Order of two Bloch levels at Γ in a hexagonal lattice with plane group p6

A particle in the infinite continuum has H = −∇² + V, with

V = C₁ + 0.4 C₂
C₁ = cos 2x + cos 2y + cos(2x − 2y)
C₂ = cos(4x − y) + cos(3x − 4y) + cos(x + 3y)

The coordinates are the phases bᵢ·r of the cell's reciprocal basis, so ∇² = ∂x² + ∂x∂y + ∂y², with energies in units of ħ²b₁²/2m. Reciprocal vectors G = (h, j) have integer entries, and |G|² = h² + hj + j².

At Bloch vector k = (0, 0), sector A is odd under (x, y) → (y, −x + y). Sector B is even under (y, −x + y). Bound their lowest levels, E_A and E_B, and Δ = E_B − E_A.

Bounds are rounded outwards (lower ones down, upper ones up). Percentages and bounds on Δ come from the printed numbers.

Term by term V ≥ −(1×3 + 0.4×3) = −4.2, and subdividing the cell proves V ≥ v = −2.11.

Sector A has symmetrized waves of kinetic energy 1, 3, 4, …, of which 14 are needed.

function | kinetic energy t | mean square
f₁ = sin x − sin y − sin(x − y) | 1 | 3/2
f₂ = sin(2x − y) − sin(x − 2y) − sin(x + y) | 3 | 3/2
f₃ = sin(3x − y) − sin(2x − 3y) − sin(x + 2y) | 7 | 3/2
f₄ = sin(3x − 2y) − sin(2x + y) − sin(x − 3y) | 7 | 3/2
f₅ = sin 3x − sin 3y − sin(3x − 3y) | 9 | 3/2
f₆ = sin(4x − 2y) − sin(2x − 4y) − sin(2x + 2y) | 12 | 3/2
f₇ = sin(4x − 3y) − sin(3x + y) − sin(x − 4y) | 13 | 3/2
f₈ = sin 4x − sin 4y − sin(4x − 4y) | 16 | 3/2
f₉ = sin(5x − 2y) − sin(3x − 5y) − sin(2x + 3y) | 19 | 3/2
f₁₀ = sin(5x − 3y) − sin(3x + 2y) − sin(2x − 5y) | 19 | 3/2
f₁₁ = sin(5x − y) − sin(4x − 5y) − sin(x + 4y) | 21 | 3/2
f₁₂ = sin(6x − 4y) − sin(4x + 2y) − sin(2x − 6y) | 28 | 3/2
f₁₃ = sin(6x − 5y) − sin(5x + y) − sin(x − 6y) | 31 | 3/2
f₁₄ = sin(7x − 2y) − sin(5x − 7y) − sin(2x + 5y) | 39 | 3/2

C₁f₁ = −(1/2) f₁ − (1/2) f₃ + (1/2) f₄ + (1/2) f₅
C₂f₁ = −(1/2) f₃ + (1/2) f₅ + (1/2) f₆ − (1/2) f₈ − (1/2) f₉ + (1/2) f₁₁
Vf₁ = −0.5 f₁ − 0.7 f₃ + 0.5 f₄ + 0.7 f₅ + 0.2 f₆ − 0.2 f₈ − 0.2 f₉ + 0.2 f₁₁
C₁f₃ = −(1/2) f₁ − (1/2) f₂ − (1/2) f₅ − (1/2) f₇ + (1/2) f₁₀ + (1/2) f₁₁
C₂f₃ = −(1/2) f₁ − (1/2) f₅ − (1/2) f₆ − (1/2) f₁₂ + (1/2) f₁₃ + (1/2) f₁₄
Vf₃ = −0.7 f₁ − 0.5 f₂ − 0.7 f₅ − 0.2 f₆ − 0.5 f₇ + 0.5 f₁₀ + 0.5 f₁₁ − 0.2 f₁₂ + 0.2 f₁₃ + 0.2 f₁₄

So f₁ has energy θ = 1 − 0.5 = 0.5, and squared couplings (after normalization) w₃ = 0.7² = 0.49, w₄ = 0.5² = 0.25, w₅ = 0.7² = 0.49, w₆ = 0.2² = 0.04, w₈ = 0.2² = 0.04, w₉ = 0.2² = 0.04 and w₁₁ = 0.2² = 0.04. Orthogonal to f₁ and f₃, H ≥ t + v ≥ 3 − 2.11 = 0.89. So E = 0.295 is a lower bound if the Schur complement of H − E on f₁ and f₃ is nonnegative. Each other function lowers that by at most the product of its couplings over t + v − E, which leaves 3/2 × [[a, b], [b, c]], with
a = 0.205 − 0.25/4.595 − 0.49/6.595 − 0.04/9.595 − 0.04/13.595 − 0.04/16.595 − 0.04/18.595 ≥ 0.0646
c = 6.705 − 0.25/0.595 − 0.49/6.595 − 0.04/9.595 − 0.25/10.595 − 0.25/16.595 − 0.25/18.595 − 0.04/25.595 − 0.04/28.595 − 0.04/36.595 ≥ 6.1502
|b| = |−0.7 + 0.49/6.595 + 0.04/9.595 − 0.1/18.595| ≤ 0.627
As a > 0 and ac ≥ b², E_A ≥ 0.295. From above, f₁ + u f₃ has energy (0.5 − 1.4 u + 7 u²)/(1 + u²), and u = 0.11 gives E_A ≤ 0.426.

Sector B starts at t = 0, 1, 3, …, of which eleven are needed.

function | t | mean square
g₁ = 1 | 0 | 1
g₂ = cos(2x − y) + cos(x − 2y) + cos(x + y) | 3 | 3/2
g₃ = cos 2x + cos 2y + cos(2x − 2y) | 4 | 3/2
g₄ = cos(3x − 2y) + cos(2x + y) + cos(x − 3y) | 7 | 3/2
g₅ = cos(4x − 2y) + cos(2x − 4y) + cos(2x + 2y) | 12 | 3/2
g₆ = cos(4x − y) + cos(3x − 4y) + cos(x + 3y) | 13 | 3/2
g₇ = cos(4x − 3y) + cos(3x + y) + cos(x − 4y) | 13 | 3/2
g₈ = cos 4x + cos 4y + cos(4x − 4y) | 16 | 3/2
g₉ = cos(5x − 4y) + cos(4x + y) + cos(x − 5y) | 21 | 3/2
g₁₀ = cos(6x − 3y) + cos(3x − 6y) + cos(3x + 3y) | 27 | 3/2
g₁₁ = cos(6x − y) + cos(5x − 6y) + cos(x + 5y) | 31 | 3/2

C₁g₁ = g₃
C₂g₁ = g₆
Vg₁ = g₃ + 0.4 g₆
C₁g₃ = (3/2) g₁ + g₃ + g₅ + (1/2) g₈
C₂g₃ = (1/2) g₂ + (1/2) g₄ + (1/2) g₇ + (1/2) g₉ + (1/2) g₁₀ + (1/2) g₁₁
Vg₃ = 1.5 g₁ + 0.2 g₂ + g₃ + 0.2 g₄ + g₅ + 0.2 g₇ + 0.5 g₈ + 0.2 g₉ + 0.2 g₁₀ + 0.2 g₁₁

Here θ = 0, and w₃ = 1²×(3/2) = 1.5 and w₆ = 0.4²×(3/2) = 0.24. Keeping g₁ and g₃, with E = −1.12 below 1 − 2.11:
a = 1.12 − 0.24/12.01 ≥ 1.1
c = 9.18 − 0.06/2.01 − 0.06/6.01 − 1.5/11.01 − 0.06/12.01 − 0.375/15.01 − 0.06/20.01 − 0.06/26.01 − 0.06/30.01 ≥ 8.966
b = 1.5
As a > 0 and ac ≥ b², E_B ≥ −1.12. From above, g₁ + u g₃ has energy (3 u + 7.5 u²)/(1 + 1.5 u²), and u = −0.19 gives E_B ≤ −0.28.

So far −1.546 ≤ Δ ≤ −0.575, which already puts B lower. Now let P project on a sector's n functions of least kinetic energy, listed above or not. Ritz's upper bound ignores the rest. Schur's lower bound keeps the couplings to them, but lowers V to −2.11 among them. Aronszajn's lowers W = V + 2.11 ≥ 0 to WP(PWP)⁻¹PW, and also bounds the second level, which Temple's inequality needs.

sector | n | Ritz (upper) | Schur | Aronszajn | Temple | (upper − best lower)/splitting | time
A | 1 | 0.50 | 0.25 | 0.28 | −3.07 | 34% | 3 ms
A | 3 | 0.50 | 0.25 | 0.28 | −0.15 | 34% | 5 ms
A | 7 | 0.346 | 0.333 | 0.334 | 0.267 | 1.9% | 4 ms
A | 16 | 0.33555 | 0.33534 | 0.33535 | 0.33310 | 0.031% | 5 ms
A | 37 | 0.33536375 | 0.33536344 | 0.33536344 | 0.33535579 | 4.8×10⁻⁵% | 6 ms
B | 1 | 0.00 | −1.12 | −1.12 | no bound | 174% | 3 ms
B | 3 | 0.00 | −0.63 | −0.50 | −2.01 | 78% | 3 ms
B | 7 | −0.284 | −0.313 | −0.312 | −0.547 | 4.4% | 3 ms
B | 16 | −0.30761 | −0.30793 | −0.30792 | −0.31456 | 0.048% | 4 ms
B | 36 | −0.30789664 | −0.30789670 | −0.30789670 | −0.30789928 | 9.3×10⁻⁶% | 6 ms

Hence −0.64326045 ≤ Δ ≤ −0.64326008, and B is lower. Among all the levels at this k (uncertified), E_A is band 2 and E_B is band 1.

First-order perturbation theory gives Δ = −0.5. Second order gives 0.5 − 0.74/6 − 0.49/8 − 0.04/11 − 0.04/15 − 0.04/18 − 0.04/20 ≈ 0.305 for A, which is provably too low, by about 4.7% of |Δ|. For B it gives 0 − 1.5/4 − 0.24/13 ≈ −0.393, which is provably too low, by about 13% of |Δ|.

Against E_A ≈ 0.33536, at n = 7 the Ritz value, 0.34509, is 0.00973 too high and the Schur bound, 0.33387, is 0.00149 too low. The omitted part of the state has mean kinetic energy 19 and mean potential 0.3 (uncertified), where the bound assumes −2.11. Giving every omitted function the least of their kinetic energies, 13, makes the Schur bound 0.32760, which multiplies its error by 5.2. Using the floor −4.2 instead makes the Schur bound 0.33217, which multiplies its error by 2.1.